A ladder of bounds on the lowest ¹A₁, ³A₁ and ³B₂ levels of two electrons on charges 1/2, 1, 1/2 and 1/2 (centred triangle, R = 3 bohr)

Two electrons move in the continuum around fixed point charges: X(2), X(3) and X(4) form an equilateral triangle, at a distance R from X(1) at its centre, where R = 3. In atomic units Ĥ = h₁ + h₂ + 1/r₁₂, with h = −∇²/2 − (1/2)/r_X(1) − 1/r_X(2) − (1/2)/r_X(3) − (1/2)/r_X(4). Energies omit the Coulomb energy among the centres, 2·(1/4)/3 + (1/2)/3 + (1/4)/5.196 + 2·(1/2)/5.196 ≈ 0.574. The point group is C2v, with X(1) at (0, 0, −0.60), X(2) at (0, 0, 2.40), X(3) at (0, 2.60, −2.10) and X(4) at (0, −2.60, −2.10). In each of the sectors ¹A₁ (totally symmetric), ³A₁ and ³B₂ (transforming like y), the levels are E₀ ≤ E₁ ≤ …, with each multiplet counted once. Enclose E₀.

Bounds are rounded outwards (lower ones and ρ down, upper ones up). Percentage gaps come from the printed numbers.

The simplest bound unites the centres. With the hydrogen-like g_A = −∇²/2 − 2.5/r_A, h = (1/5)g_X(1) + (2/5)g_X(2) + (1/5)g_X(3) + (1/5)g_X(4), so dropping the repulsion and filling each g's shells gives at least −6.25 for singlets (1s²) and −3.90625 for triplets (1s 2s). The states of h below −0.222 are counted by the eigenvalues above 1 of its Birman–Schwinger kernel. Expanding that in 2024 Sturmians, with a bound on the rest, shows that eigenvalue number 15 is at most 0.975, so there are only 14: 7×a₁ + 3×b₂ + 3×b₁ + a₂. Gaussian orbitals |i⟩ approximate those, and 3×a₁ + b₂ + 2×b₁ more allow for correlation. Bounds on their residuals prove h ≥ Σ eᵢ|i⟩⟨i| − 0.222(1 − P), where P projects on all 20. These are the main ones used below, with their radius about the centre of charge, their mean inverse distance from each kind of centre (which shows where they sit) and their e:

orbital | √⟨r²⟩ | ⟨1/r_X(1)⟩ | ⟨1/r_X(2)⟩ | ⟨1/r_X(3)⟩ | e
1a₁ | 2.58 | 0.43 | 0.89 | 0.22 | −0.8847
2a₁ | 2.88 | 0.55 | 0.43 | 0.35 | −0.6702
1b₂ | 3.72 | 0.34 | 0.24 | 0.39 | −0.5265
3a₁ | 4.5 | 0.39 | 0.27 | 0.30 | −0.4148
2b₂ | 4.6 | 0.25 | 0.30 | 0.25 | −0.3665
4a₁ | 5.0 | 0.24 | 0.29 | 0.21 | −0.3550
5a₁ | 5.6 | 0.23 | 0.24 | 0.21 | −0.3108
3b₂ | 7.4 | 0.19 | 0.16 | 0.18 | −0.2586

¹A₁ has 10·11/2 (a₁⊗a₁) + 4·5/2 (b₂⊗b₂) + 5·6/2 (b₁⊗b₁) + 1·2/2 (a₂⊗a₂) = 81 configurations. ³A₁ has 10·9/2 (a₁⊗a₁) + 4·3/2 (b₂⊗b₂) + 5·4/2 (b₁⊗b₁) = 61 configurations. ³B₂ has 10·4 (a₁⊗b₂) + 5·1 (b₁⊗a₂) = 45 configurations. Without repulsion a configuration has its bare energy, the sum of its e. A state with an electron outside P is only known to lie above −0.8847 − 0.222 = −1.1067, a ceiling on every bound from these orbitals. Bazley's projection restores part of the repulsion: by Cauchy–Schwarz, 1/r₁₂ is at least the operator that is (Q r₁₂ Q)⁻¹ on a set Q of configurations and 0 elsewhere, so that replacement lowers every level.

Alone in Q, a configuration is lifted by 1/⟨r₁₂⟩, which is less than its true ⟨1/r₁₂⟩, while the others stay at their bare energies. The lowest few are:

sector | configuration | bare | ⟨r₁₂⟩ | bare + 1/⟨r₁₂⟩ | ⟨1/r₁₂⟩
¹A₁ | (1a₁)² | −0.8847 − 0.8847 = −1.7694 | 2.444 | −1.36 | 0.562
¹A₁ | 1a₁ 2a₁ | −0.8847 − 0.6702 = −1.5549 | 3.312 | −1.25 | 0.438
¹A₁ | (2a₁)² | −0.6702 − 0.6702 = −1.3404 | 3.616 | −1.06 | 0.377
¹A₁ | 1a₁ 3a₁ | −0.8847 − 0.4148 = −1.2995 | 4.911 | −1.10 | 0.302
³A₁ | 1a₁ 2a₁ | −0.8847 − 0.6702 = −1.5549 | 4.221 | −1.32 | 0.270
³A₁ | 1a₁ 3a₁ | −0.8847 − 0.4148 = −1.2995 | 5.117 | −1.10 | 0.239
³A₁ | 1a₁ 4a₁ | −0.8847 − 0.3550 = −1.2397 | 5.191 | −1.05 | 0.224
³A₁ | 1a₁ 5a₁ | −0.8847 − 0.3108 = −1.1955 | 5.471 | −1.01 | 0.213
³B₂ | 1a₁ 1b₂ | −0.8847 − 0.5265 = −1.4112 | 4.759 | −1.20 | 0.239
³B₂ | 1a₁ 2b₂ | −0.8847 − 0.3665 = −1.2512 | 4.652 | −1.04 | 0.259
³B₂ | 2a₁ 1b₂ | −0.6702 − 0.5265 = −1.1967 | 4.682 | −0.98 | 0.245
³B₂ | 1a₁ 3b₂ | −0.8847 − 0.2586 = −1.1433 | 7.500 | −1.01 | 0.159

With Q made of all configurations of the lowest orbitals (58 s in all), each sector's first two levels are bounded as follows:

orbitals | size of Q in ¹A₁ | E₀ ≥ | E₁ ≥ | size of Q in ³A₁ | E₀ ≥ | E₁ ≥ | size of Q in ³B₂ | E₀ ≥ | E₁ ≥
1 | 1 | −1.5549 | −1.3602 | 0 | −1.5549 | −1.2995 | 0 | −1.4112 | −1.2512
2 | 3 | −1.3838 | −1.2995 | 1 | −1.3180 | −1.2995 | 0 | −1.4112 | −1.2512
3 | 4 | −1.3830 | −1.2995 | 1 | −1.3180 | −1.2995 | 2 | −1.2512 | −1.2011
4 | 5 | −1.3821 | −1.2995 | 1 | −1.3180 | −1.2995 | 2 | −1.2512 | −1.2011
6 | 10 | −1.3780 | −1.2397 | 4 | −1.3139 | −1.2397 | 6 | −1.1994 | −1.1433
9 | 21 | −1.3768 | −1.1990 | 12 | −1.3128 | −1.1745 | 10 | −1.1989 | −1.1433
14 | 41 | −1.3758 | −1.1982 | 27 | −1.3118 | ceiling | 24 | −1.1971 | ceiling
17 | 57 | −1.3732 | −1.1937 | 40 | −1.3112 | ceiling | 36 | −1.1963 | ceiling
20 | 81 | −1.3699 | −1.1902 | 61 | −1.3087 | ceiling | 45 | −1.1960 | ceiling

For a normalized ψ of K symmetrized correlated Gaussians, λ = ⟨Ĥ⟩ is an upper bound and r = (Ĥ − λ)ψ is the residual. If λ < ρ ≤ E₁, then (Ĥ − E₀)(Ĥ − ρ) ≥ 0, which gives Temple's E₀ ≥ λ − ‖r‖²/(ρ − λ). Even with half its kinetic energy, h is certified to stay above −1.53. So with T the electrons' kinetic energy and any s > 0, Ĥ + c ≥ (T + s)/2 for c = 3.06 + s/2. Dividing the product by Ĥ + c discounts the residual's short wavelengths, and gives the weighted bound E₀ ≥ λ − μ(ρ + c)/(ρ − λ) for a certified μ ≥ 2⟨r|(T + s)⁻¹|r⟩. Both norms are rounded up far enough to cover the rounding of λ.

¹A₁ has ρ = −1.191, s = 1 and c = 3.56:

K | λ | ‖r‖² | μ | Temple's bound | weighted bound | seconds
4 | −1.338 | 0.266 | 0.0349 | −3.15 | −1.901 | 0.1
8 | −1.353 | 0.185 | 0.0143 | −2.50 | −1.563 | 0.3
16 | −1.3604 | 0.111 | 0.00418 | −2.016 | −1.4189 | 0.7
32 | −1.3621 | 0.0666 | 0.000903 | −1.752 | −1.3747 | 1.8
64 | −1.36249 | 0.0258 | 0.000121 | −1.513 | −1.36417 | 4.7
128 | −1.362533 | 0.0120 | 1.28×10⁻⁵ | −1.4325 | −1.362710 | 16
256 | −1.3625384 | 0.00513 | 1.60×10⁻⁶ | −1.3925 | −1.3625605 | 53

In the last row ρ − λ = 0.1715384, so the weighted bound subtracts 1.60×10⁻⁶·2.369/0.1715384 ≤ 0.0000221.

³A₁ has ρ = −1.107, s = 1 and c = 3.56:

K | λ | ‖r‖² | μ | Temple's bound | weighted bound | seconds
4 | −1.288 | 0.246 | 0.0243 | −2.65 | −1.618 | 0.08
8 | −1.3000 | 0.160 | 0.00918 | −2.130 | −1.4167 | 0.2
16 | −1.3044 | 0.113 | 0.00292 | −1.877 | −1.3407 | 0.4
32 | −1.30563 | 0.0552 | 0.000536 | −1.584 | −1.31225 | 1.1
64 | −1.30586 | 0.0200 | 8.13×10⁻⁵ | −1.407 | −1.30687 | 3.6
128 | −1.305892 | 0.00937 | 8.75×10⁻⁶ | −1.3531 | −1.306000 | 13
256 | −1.3058953 | 0.00485 | 1.31×10⁻⁶ | −1.3303 | −1.3059115 | 44

In the last row ρ − λ = 0.1988953, so the weighted bound subtracts 1.31×10⁻⁶·2.453/0.1988953 ≤ 0.0000162.

³B₂ has ρ = −1.107, s = 1 and c = 3.56:

K | λ | ‖r‖² | μ | Temple's bound | weighted bound | seconds
4 | −1.176 | 0.227 | 0.0217 | −4.47 | −1.948 | 0.07
8 | −1.1872 | 0.175 | 0.00933 | −3.37 | −1.4726 | 0.2
16 | −1.1913 | 0.112 | 0.00277 | −2.52 | −1.2720 | 0.4
32 | −1.1924 | 0.0436 | 0.000489 | −1.703 | −1.2065 | 0.9
64 | −1.19269 | 0.0207 | 7.97×10⁻⁵ | −1.435 | −1.19498 | 2.4
128 | −1.192725 | 0.00965 | 1.01×10⁻⁵ | −1.306 | −1.193015 | 12
256 | −1.1927293 | 0.00375 | 1.47×10⁻⁶ | −1.2365 | −1.1927714 | 55

In the last row ρ − λ = 0.0857293, so the weighted bound subtracts 1.47×10⁻⁶·2.453/0.0857293 ≤ 0.0000421.

Here are the lower bounds together. In brackets is each one's gap to the best upper bound, relative to the ionization energy (the ion's ground energy, from a separate trial function, less this level's upper bound: −0.884 + 1.362 = 0.478 for ¹A₁, −0.884 + 1.305 = 0.421 for ³A₁, −0.884 + 1.192 = 0.308 for ³B₂).

method | ¹A₁ | ³A₁ | ³B₂
united centres | −6.25 (1022%) | −3.907 (618%) | −3.907 (881%)
bare | −1.7694 (85%) | −1.5549 (59%) | −1.4112 (71%)
Bazley, one configuration | −1.5549 (40%) | −1.3180 (2.9%) | −1.2512 (19%)
Bazley, 20 orbitals | −1.3699 (1.5%) | −1.3087 (0.67%) | −1.1960 (1.1%)
Temple | −1.3925 (6.3%) | −1.3303 (5.8%) | −1.2365 (14%)
weighted | −1.3625605 (0.0046%) | −1.3059115 (0.0038%) | −1.1927714 (0.014%)
E₀ ∈ | [−1.3625605, −1.3625384] | [−1.3059115, −1.3058953] | [−1.1927714, −1.1927293]

³A₁ − ¹A₁ is in [0.0566269, 0.0566652], and the first row whose bound on ³A₁ proves that order is "Bazley, one configuration". ³B₂ − ¹A₁ is in [0.1697670, 0.1698312], and the first row whose bound on ³B₂ proves that order is "Bazley, one configuration". Adding at most 0.574 for the centres puts ¹A₁ below −0.788, at least 0.163 below separated centres with one 1s electron on a charge 1 and one 1s electron on a charge 1/2 (−1/2 − 1/8 = −0.625), which is not the only way to break up. Adding at most 0.574 for the centres puts ³A₁ below −0.731, at least 0.106 below separated centres with one 1s electron on a charge 1 and one 1s electron on a charge 1/2. The lowest triplet is ³A₁, as the same methods give ³B₂ ≥ −1.1927714 and at least −1.1067 in every other sector. The last trial functions have these means, which are not bounds (Σ runs over the electrons, and equivalent centres are averaged):

state | kinetic energy | r₁₂ | 1/r₁₂ | Σ1/r_X(1) | Σ1/r_X(2) | Σ1/r_X(3)
¹A₁ | 0.622 | 4.10 | 0.297 | 0.927 | 1.270 | 0.548
³A₁ | 0.741 | 4.88 | 0.229 | 0.869 | 1.254 | 0.587
³B₂ | 0.698 | 5.51 | 0.201 | 0.699 | 1.122 | 0.619